Frustrating spins 1 on a pair of butterflies linked at the bodies

All 8 sites have spin s = 1. H = Σ J Sᵢ·Sⱼ over 12 bonds:
J = 1 on 1–2, 1–5, 2–3, 2–4, 2–6, 5–6, 5–7, 5–8
J = x on 1–3, 1–4, 6–7, 6–8
As x rises from 0, bound the first point x* at which the ground state's total spin changes.

Bounds are rounded outwards (lower ones down, upper ones up), and the intercepts and slopes of the states' lines are rounded up. Percentages come from the printed bounds.

Write H = A + xB. For x ≤ 0, Lieb–Mattis applies to the sublattices {1,3,4,6,7,8} and {2,5}, of spins 6×1 = 6 and 2×1 = 2, so S = 4. Let E be the lowest energy with S = 4, and F that of the other 8 sectors. Certified diagonalization (<0.1 s) gives, at x = 0:
S | multiplets | energy ≥ | slope ⟨B⟩ ≤
0 | 91 | −7.331 | −0.686
1 | 232 | −8.108 | 0.588
2 | 280 | −8.763 | 1.700
3 | 238 | −9.354 | 2.778
4 | 154 | −9.899 | 3.845
5 | 76 | −6.452 | 3.816
6 | 28 | −2.377 | 3.794
7 | 7 | 2.438 | 3.834
The one sector left out has energy ≥ 7.999.

Split B into solvable pieces, with S(…) summing spins:
  S₁·S(3,4) ≥ −1×(2 + 1) = −3; likewise S₆·S(7,8)
So B ≥ −2×3 = −6. By Weyl, F ≥ −9.354 − 6x while E's state at x = 0 gives E ≤ −9.898 + 3.845x, so x* ≥ 0.544/9.845 ≥ 0.0552.

E and F are concave, so they lie above their chords and below their states' lines ⟨A⟩ + x⟨B⟩. The spin holds while one of E's lines is under F's chords, and has changed once one of F's lines is under E's chords. A coarse scan first finds the spin changed at x = 0.5, so start there.
x = 0.5: E ≥ −8.011 with line −9.847 + 3.673x, and F ≥ −8.975 (S = 0) with line −6.673 − 4.601x.
  −9.898 + 3.845x minus F's chord is −0.544 at 0 and 0.9995 at 0.5, so x* ≥ 0.5×0.544/1.5435 ≥ 0.17.
  −6.673 − 4.601x minus E's chord is 3.226 at 0 and −0.9625 at 0.5, so x* ≤ 0.5×3.226/4.1885 ≤ 0.39.
x = 0.3: E ≥ −8.756 with line −9.885 + 3.768x, and F ≥ −8.68 (S = 3) with line −9.19 + 1.704x.
  [0, 0.3] is safe: at worst, at 0.3, −8.754 < −8.680.
  −9.885 + 3.768x minus F's chord is −0.0746 at 0.3 and 0.974 at 0.5, so x* ≥ 0.3 + 0.2×0.0746/1.0486 ≥ 0.314.
  −9.19 + 1.704x minus E's chord is 0.0772 at 0.3 and −0.327 at 0.5, so x* ≤ 0.3 + 0.2×0.0772/0.4042 ≤ 0.339.
x = 0.35: E ≥ −8.5679 with line −9.8796 + 3.7482x, and F ≥ −8.599 (S = 3) with line −9.1377 + 1.5397x.
  −9.8796 + 3.7482x minus F's chord is −0.07514 at 0.3 and 0.03127 at 0.35, so x* ≥ 0.3 + 0.05×0.07514/0.10641 ≥ 0.3353.
  −9.1377 + 1.5397x minus E's chord is 0.08021 at 0.3 and −0.030905 at 0.35, so x* ≤ 0.3 + 0.05×0.08021/0.111115 ≤ 0.3361.

So 0.3353 ≤ x* ≤ 0.3361. The width is 0.24% of the lower end, and Weyl's bound reached 16% of that end. To first order in x, S = 3 would cross at (−9.354 + 9.899)/(3.845 − 2.778) ≈ 0.511. Classical spins start to cant near 0.333. Further diagonalization finds a ground state with S = 3 at x = 0.337; S = 0 at x = 0.5, 1, 1.5, 2, 3, 5 and 10.